3-state Potts model on the kagome lattice, with J₁, J₂, J₃′, J₄ and J₅

The infinite kagome lattice consists of the integer points (x, y) with x and y not both even, with metric R² = x² + xy + y². Each site has one of 3 colours s, and H = Σ J δ(sᵢ, sⱼ), counting each pair once, with couplings labelled by symmetry class.

class | R² | example | pairs per site
1 | 1 | (1,0) to (0,1) | 2
2 | 3 | (−1,0) to (0,1) | 2
3′ | 4 | (−1,0) to (1,0), no site at its midpoint | 1
4 | 7 | (3,0) to (0,1) | 4
5 | 9 | (0,1) to (3,1) | 2

Bound the ground-state energy per site, E₀, for (J₁, J₂, J₃′, J₄, J₅) = (−10, −4, 3, 2, 2), (−20, 10, 10, −3, 13) and (−5, 2, 1, 1, −1).

With spatial averages P = ⟨δ(sᵢ, sⱼ)⟩, the energy per site is E = 2J₁P₁ + 2J₂P₂ + J₃′P₃′ + 4J₄P₄ + 2J₅P₅. An inequality that holds in every state of a small cluster can be averaged over all the cluster's symmetry images. That makes it a linear constraint on these moments in any configuration, periodic or not. Below, a, b, c, … are the values on a cluster's sites, in order, and brackets give the classes of their pairs. Each step adds a constraint that the last optimum violates, and minimizes E again. The steps were picked from a wider search, with the final certificate known.

For (−10, −4, 3, 2, 2), E = −20P₁ − 8P₂ + 3P₃′ + 8P₄ + 4P₅. Term by term, E ≥ −28 at the moments (P₁, P₂, P₃′, P₄, P₅) = (1, 1, 0, 0, 0).
On the triangle a (−1,0), b (0,1), c (1,1) [bc in class 1; ab in 2; ac in 4], weights 1, −1, 1 give ⟨Σ N²⟩ = 3 − 2P₁ − 2P₂ + 2P₄ ≥ 1, or L₁ = 1 − P₁ − P₂ + P₄ ≥ 0. Here N is the total weight of the sites of one colour, and 3 integers with a given sum have the least Σ N² when as equal as possible. It was −1 at the last optimum; now linear programming gives E ≥ −20 at (1, 1, 0, 1, 0).
On the right triangle a (−1,0), b (1,0), c (0,1) [bc in 1; ac in 2; ab in 3′], weights 1, 1, −1 give ⟨Σ N²⟩ = 3 − 2P₁ − 2P₂ + 2P₃′ ≥ 1, or L₂ = 1 − P₁ − P₂ + P₃′ ≥ 0. It was −1, but (1, 0, 0, 0, 0) still reaches −20.
On (1,0), (−1,1), (0,1) [ac, bc in 1; ab in 2], weights 1, 1, −1 give ⟨Σ N²⟩ = 3 − 4P₁ + 2P₂ ≥ 1, or L₃ = 1 − 2P₁ + P₂ ≥ 0. It was −1; now E ≥ −17 at (1, 1, 1, 1, 0).
On (1,0), (−1,1), (2,1) [ab, ac in 2; bc in 5], weights −1, 1, 1 give ⟨Σ N²⟩ = 3 − 4P₂ + 2P₅ ≥ 1, or L₄ = 1 − 2P₂ + P₅ ≥ 0. It was −1; now E ≥ −65/4 at (3/4, 1/2, 1/4, 1/4, 0).
On a (1,0), b (3,0), c (1,1), d (0,3) [ac in 1; bc, cd in 2; ab in 3′; ad in 4; bd in 5], weights 1, 1, −1, 1 give ⟨Σ N²⟩ = 4 − 2P₁ − 4P₂ + 2P₃′ + 2P₄ + 2P₅ ≥ 1+1, or L₅ = 1 − P₁ − 2P₂ + P₃′ + P₄ + P₅ ≥ 0. It was −1/4; now E ≥ −78/5 at (4/5, 3/5, 2/5, 2/5, 1/5).
On the straight row a (2,1), b (1,1), c (0,1), d (−1,1) [ab, bc, cd in 1; da in 5], one of a = b, b = c, c = d, d ≠ a must fail. Their failure rates obey 3(1 − P₁) + (P₅) ≥ 1, or L₆ = 2 − 3P₁ + P₅ ≥ 0. It was −1/5; now E ≥ −61/4 at (3/4, 1/2, 1/4, 1/4, 1/4).
The certificate is E + 61/4 = (23/4)L₁ + (3/4)L₂ + 3L₃ + (9/4)L₅ + (7/4)L₆, in which no term is negative. From above, a search of periodic cells suggests colour 1 at (1,−2), (0,−1), (1,−1), (2,−1), (−1,0), (1,0), (−2,1), (−1,1), (0,1), (1,1), (−1,2), (3,3); colour 2 at (3,−2), (7,0), (6,1), (7,1), (1,2), (−1,3), (0,3), (1,3), (2,3), (1,4), (0,5), (1,5); otherwise colour 3, with periods (4,4), (−4,8) (36-site 2√3×2√3 cell). Per cell 54 of 72, 36 of 72, 9 of 36, 36 of 144 and 18 of 72 pairs are alike, which matches the optimum, so E₀ = −61/4.
Relative to the ordering energy (a uniformly random configuration’s energy minus this one’s), −13/3 + 61/4 = 131/12, the gap went 117%, 44%, 44%, 16%, 9.2%, 3.2%, 0, and dropping one constraint reopens it to 53% (L₁), 6.9% (L₂), 6.9% (L₃), 6.9% (L₅) or 3.2% (L₆). For general couplings the multipliers are (4J₄ − 2J₁ − 4J₂ − 3J₃′ − 6J₅)/4 on L₁, (J₃′ − 2J₁ − 4J₂ − 12J₄ − 6J₅)/4 on L₂, 2J₂ + J₃′ + 4J₄ on L₃, (2J₁ + 4J₂ + 3J₃′ + 12J₄ + 6J₅)/4 on L₅ and (2J₅ − 2J₁ − 4J₂ − 3J₃′ − 12J₄)/4 on L₆. Varying J₅ alone, the proof holds for 1/2 ≤ J₅ ≤ 5/2. Below 1/2 the structure is beaten by colour 1 everywhere, with moments (1, 1, 1, 1, 1).

For (−20, 10, 10, −3, 13), E = −40P₁ + 20P₂ + 10P₃′ − 12P₄ + 26P₅. With L₁ to L₆, E ≥ −32 at (2/3, 1/3, 0, 1, 0).
On (1,0), (3,0), (0,1) [ac in 1; ab in 3′; bc in 4], weights 1, 1, −1 give ⟨Σ N²⟩ = 3 − 2P₁ + 2P₃′ − 2P₄ ≥ 1, or L₇ = 1 − P₁ + P₃′ − P₄ ≥ 0. It was −2/3; now E ≥ −27 at (1/2, 0, 1/2, 1, 0).
On (1,−1), (3,0), (0,1) [ac in 2; ab, bc in 4], weights 1, −1, 1 give ⟨Σ N²⟩ = 3 + 2P₂ − 4P₄ ≥ 1, or L₈ = 1 + P₂ − 2P₄ ≥ 0. It was −1; now E ≥ −26 at (1/2, 0, 0, 1/2, 0).
The certificate is E + 26 = 15L₃ + 10L₇ + L₈ + 4P₂ + 26P₅. Take colour 1 at (3,0), (0,1), (1,3); colour 2 at (1,1), (2,1), (1,2); otherwise colour 3, with periods (2,2), (−2,4) (9-site √3×√3 cell). Per cell 9 of 18, 0 of 18, 0 of 9, 18 of 36 and 0 of 18 pairs are alike, which matches the optimum, so E₀ = −26.
Relative to the ordering energy, 4/3 + 26 = 82/3, the gap went 22%, 3.7%, 0, and dropping one constraint reopens it to 18% (L₃), 7.3% (L₇) or 3.7% (L₈). The simpler choice of colour 1 everywhere has moments (1, 1, 1, 1, 1), so the certificate's nonzero terms are P₂ = 1 and P₅ = 1, and it lies 4·1 + 26·1 = 30 above the lower bound.

For (−5, 2, 1, 1, −1), E = −10P₁ + 4P₂ + P₃′ + 4P₄ − 2P₅. With L₁ to L₈, E ≥ −22/3 at (2/3, 1/3, 0, 0, 1).
On (1,0), (0,1), (3,1) [ab in 1; ac in 4; bc in 5], weights 1, −1, 1 give ⟨Σ N²⟩ = 3 − 2P₁ + 2P₄ − 2P₅ ≥ 1, or L₉ = 1 − P₁ + P₄ − P₅ ≥ 0. It was −2/3; now E ≥ −6 at (2/3, 1/3, 0, 0, 1/3).
On a (1,−2), b (−1,−1), c (0,−1), d (1,−1), e (2,−1), f (−1,0), g (1,0), k (−2,1), l (−1,1), m (0,1), o (1,1), p (−1,2), with [ab] for δ(a, b), add these lines, whose means follow the arrows:
  −9([cd] + [cf] + [dg] + [fl] + [gm] + [lm]) − 12([ac] + [ad] + [bc] + [bf] + [de] + [eg] + [fk] + [go] + [kl] + [lp] + [mo] + [mp]) → −198P₁
  10([ab] + [ae] + [bk] + [eo] + [kp] + [op]) + 3([cg] + [cl] + [df] + [dm] + [fm] + [gl]) → 78P₂
  6([cm] + [dl] + [fg]) → 18P₃′
  6([al] + [am] + [bg] + [bm] + [co] + [cp] + [dk] + [dp] + [ef] + [el] + [fo] + [gk]) → 72P₄
  −7([ak] + [ao] + [be] + [bp] + [ep] + [ko]) → −42P₅
Over 3¹² states the least sum is −112, so L₁₀ = 56 − 99P₁ + 39P₂ + 9P₃′ + 36P₄ − 21P₅ ≥ 0. It was −4; now E ≥ −118/21 at (40/63, 17/63, 0, 0, 11/63).
On the sites of L₁₀, add:
  −3([ac] + [ad] + [bc] + [bf] + [cd] + [cf] + [de] + [dg] + [eg] + [fk] + [fl] + [gm] + [go] + [kl] + [lm] + [lp] + [mo] + [mp]) → −54P₁
  2([ab] + [ae] + [bk] + [eo] + [kp] + [op]) → 12P₂
  3([al] + [am] + [bg] + [bm] + [co] + [cp] + [dk] + [dp] + [ef] + [el] + [fo] + [gk]) → 36P₄
  −2([ak] + [ao] + [be] + [bp] + [ep] + [ko]) → −12P₅
Over 3¹² states the least sum is −32, so L₁₁ = 16 − 27P₁ + 6P₂ + 18P₄ − 6P₅ ≥ 0. It was −4/7, but (4/7, 1/7, 0, 0, 5/21) still reaches −118/21.
On the sites of L₁₀, add:
  −3([ac] + [ad] + [bc] + [bf] + [de] + [eg] + [fk] + [go] + [kl] + [lp] + [mo] + [mp]) − 6([cd] + [cf] + [dg] + [fl] + [gm] + [lm]) → −72P₁
  4([ab] + [ae] + [bk] + [eo] + [kp] + [op]) + 3([cg] + [cl] + [df] + [dm] + [fm] + [gl]) → 42P₂
  3([al] + [am] + [bg] + [bm] + [co] + [cp] + [dk] + [dp] + [ef] + [el] + [fo] + [gk]) → 36P₄
  −([ak] + [ao] + [be] + [bp] + [ep] + [ko]) → −6P₅
Over 3¹² states the least sum is −34, so L₁₂ = 17 − 36P₁ + 21P₂ + 18P₄ − 3P₅ ≥ 0. It was −9/7; now E ≥ −67/12 at (5/8, 1/4, 0, 1/16, 7/24).
The certificate is E + 67/12 = (1/12)L₁₀ + (1/36)L₁₁ + (1/36)L₁₂ + (1/4)P₃′. Take colour 1 where 4x − y ≡ 0, 1, 2, 5, 6, 20, 21 mod 24; colour 2 for 8, 9, 12, 13, 14, 17, 18; otherwise colour 3 (36-site cell). Per cell 44 of 72, 16 of 72, 0 of 36, 16 of 144 and 28 of 72 pairs are alike, and the moments are (11/18, 2/9, 0, 1/9, 7/18), so −67/12 ≤ E₀ ≤ −50/9. The gap, (1/36)·(1/2) + (1/36)·(1/2) = 1/36, comes from L₁₁ = 1/2 and L₁₂ = 1/2. The search did not close it.
Relative to the ordering energy, −1 + 50/9 = 41/9, the gap went 39%, 9.8%, 1.4%, 1.4%, 0.61%, and dropping one constraint widens it to 4.9% (L₁₀), 1.1% (L₁₁) or 1.4% (L₁₂). The simpler choice of colour 1 where 4x − y ≡ 0, 1, 2, 4, 5, 6 mod 20; colour 2 for 8, 9, 12, 13, 14, 17, 18; otherwise colour 3 (30-site cell) has moments (17/30, 1/6, 0, 1/12, 13/30), so the certificate's nonzero terms are L₁₀ = 3/10, L₁₁ = 3/5 and L₁₂ = 3/10, and it lies (1/12)·(3/10) + (1/36)·(3/5) + (1/36)·(3/10) = 1/20 above the lower bound.

The searches whose results were kept took 3 s.